Exactly solvable pieces for the spin-5/2 Heisenberg model on a 1/9-depleted simple cubic lattice, J = (1, 1, 1)

Spins 5/2 sit on an infinite simple cubic lattice with 1/9 of its sites removed. Its 3D cell has eight sites (A1, A2, B1 to B6), and B3(1,0,0) is B3 shifted by (1,0,0) cells. Each cell's 21 bonds form three symmetry classes:
class 1, J₁ = 1: A1–B1, A1–B2, A1–B3(1,0,0), A1–B4, A1–B5(1,0,0), A1–B6, A2–B1, A2–B2(0,1,0), A2–B3(1,1,0), A2–B4(0,1,1), A2–B5(1,1,1), A2–B6 (making sheets)
class 2, J₂ = 1: B1–B3, B1–B5(0,1,1), B2–B5, B2–B6(−1,−1,0), B3–B4(0,0,1), B4–B6(−1,0,0) (making hexagons)
class 3, J₃ = 1: B1–B6(−1,0,0), B2–B3, B4–B5 (making dimers)
H = Σ J Sᵢ·Sⱼ counts each bond once, with ħ = 1. Bound the ground-state energy per site, e.

Decimal bounds are rounded outwards (lower ones down, upper ones up). Gaps and percentages come from the printed numbers.

Let cₖ be the mean of ⟨S·S⟩ over class k. The classes have 3/2, 3/4 and 3/8 bonds per site, so e = (3/2)c₁ + (3/4)c₂ + (3/8)c₃. An operator inequality on a small piece, averaged over its symmetry copies, constrains c₁, c₂ and c₃ in any state. Minimizing e under such constraints gives a lower bound. A piece's sites are numbered as listed, and a sum of spins shares its letter with its quantum number.

Single bonds allow −35/4 ≤ c₁, c₂, c₃ ≤ 25/4, so e ≥ −735/32, with the optimum c = (−35/4, −35/4, −35/4).

Stars.
(a) On the five-arm star {B1, A1, A2, B3, B6(−1,0,0), B5(0,1,1)}, K = S₂+…+S₆ and T = S₁+K give S₁·K = (1/2)T(T+1) − (1/2)K(K+1) − 35/8, with minimum −135/4 at (K, T) = (25/2, 10) (next −125/4 at (23/2, 9), then −115/4 at (21/2, 8)). Its bonds 1–2, 1–3 (class 1), 1–4, 1–6 (class 2) and 1–5 (class 3) give 2c₁ + 2c₂ + c₃ ≥ −135/4, which the last optimum's −175/4 violates.
(b) On the six-arm star {A1, B1, B2, B4, B6, B3(1,0,0), B5(1,0,0)}, K = S₂+…+S₇ and T = S₁+K give S₁·K = (1/2)T(T+1) − (1/2)K(K+1) − 35/8, with minimum −40 at (K, T) = (15, 25/2) (next −75/2 at (14, 23/2), then −35 at (13, 21/2)). Its six bonds of class 1 give 6c₁ ≥ −40, which the last optimum's −105/2 violates.
By (a) and (b), e = (3/8)(2c₁ + 2c₂ + c₃) + (1/8)(6c₁) ≥ −405/32 − 5 = −565/32, now at c = (−20/3, −85/12, −25/4).

Complete multipartite pieces.
(c) On the square {A1, A2, B1, B6} (opposite corners first), K = S₁+S₂, L = S₃+S₄ and T = K+L give K·L = (1/2)T(T+1) − (1/2)L(L+1) − (1/2)K(K+1), with minimum −30 at (K, L, T) = (5, 5, 0) (next −29 at (5, 5, 1)). Its four bonds of class 1 give 4c₁ ≥ −30, which the last optimum's −80/3 satisfies.
They gain nothing, as c = (−20/3, −85/12, −25/4) still satisfies both inequalities kept for these pieces. The other is 2c₁ + c₂ + c₃ ≥ −30, from equal weights on the square {A1, B3, B1, B2} (opposite corners first).

Trial states give upper bounds.
Put B1, B2, B4 and B6 down and A1, A2, B3 and B5 up, reversing with each step along the first axis. Then 12 of 12, 6 of 6 and 3 of 3 bonds are antiparallel, so c = (−25/4, −25/4, −25/4) and e ≤ −525/32 = −16.40625.
On each antiparallel bond, with i up and j down, now apply exp(−2iθ SˣᵢSʸⱼ), and write s = sin θ, u = cos θ. These gates commute, and a partner of spin S shortens a site's mean spin by u^(2S). Summing 2S over a site's partners gives m = 30 (A1, A2) and 25 (B1, B2, B3, B4, B5, B6). With g = uᵐ⁻¹, a gated bond's ⟨S·S⟩ is multiplied by gᵢgⱼ + s(gᵢ + gⱼ):
  c₁ = −(25/4)u⁵³ − (25/4)su²⁴ − (25/4)su²⁹
  c₂ = −(25/4)u⁴⁸ − (25/2)su²⁴
  c₃ = −(25/4)u⁴⁸ − (25/2)su²⁴
At s = 0.04, c ≈ (−6.47984, −6.50485, −6.50485) and e ≤ −17.0377.

Each row keeps the pieces above it, except in the last column. Gaps run from the exact fractions above to the −17.0377 of the gated state, relative to its magnitude.
pieces added | inequalities kept for these pieces (the strongest for each left side) | e ≥ | gap | e ≥ from these and single bonds
single bonds | 6 | −22.9688 | 35% | −22.9688
stars | 13 | −17.6563 | 3.6% | −17.6563
complete multipartite pieces | 2 | −17.6563 | 3.6% | −20.1563
The last column also rests on:
  for complete multipartite pieces, e = (3/8)c₂ + (3/16)(4c₁) + (3/8)(2c₁ + c₂ + c₃) ≥ −105/32 − 45/8 − 45/4 = −645/32
Of the inequalities kept in all rows together, eleven aren't printed above, as no bound in the table needs them.

So −17.6563 ≤ e ≤ −17.0377. The gated state leaves slack 1.2758 in (a) and 1.1210 in (b). Multiplied by 3/8 and 1/8, that is 77% and 23% of the gap of 0.6186. With e ≤ −17.0377, single bonds and the lettered inequalities force −6.667 ≤ c₁ ≤ −5.841; c₂ ≤ −5.008; c₃ ≤ −1.267.

Varying J₂ alone also uses:
  2c₁ + c₃ ≥ −85/4, from equal weights on the three-arm star {B1, A1, A2, B6(−1,0,0)}
  2c₁ + 2c₂ ≥ −55/2, from equal weights on the four-arm star {B1, A1, A2, B3, B5(0,1,1)}
The bound is then a broken line:
J₂ | optimal c | e ≥
0 to 1 | (−20/3, −25/4, −95/12) | −415/32 − (75/16)J₂
1 to 2 | (−20/3, −85/12, −25/4) | −395/32 − (85/16)J₂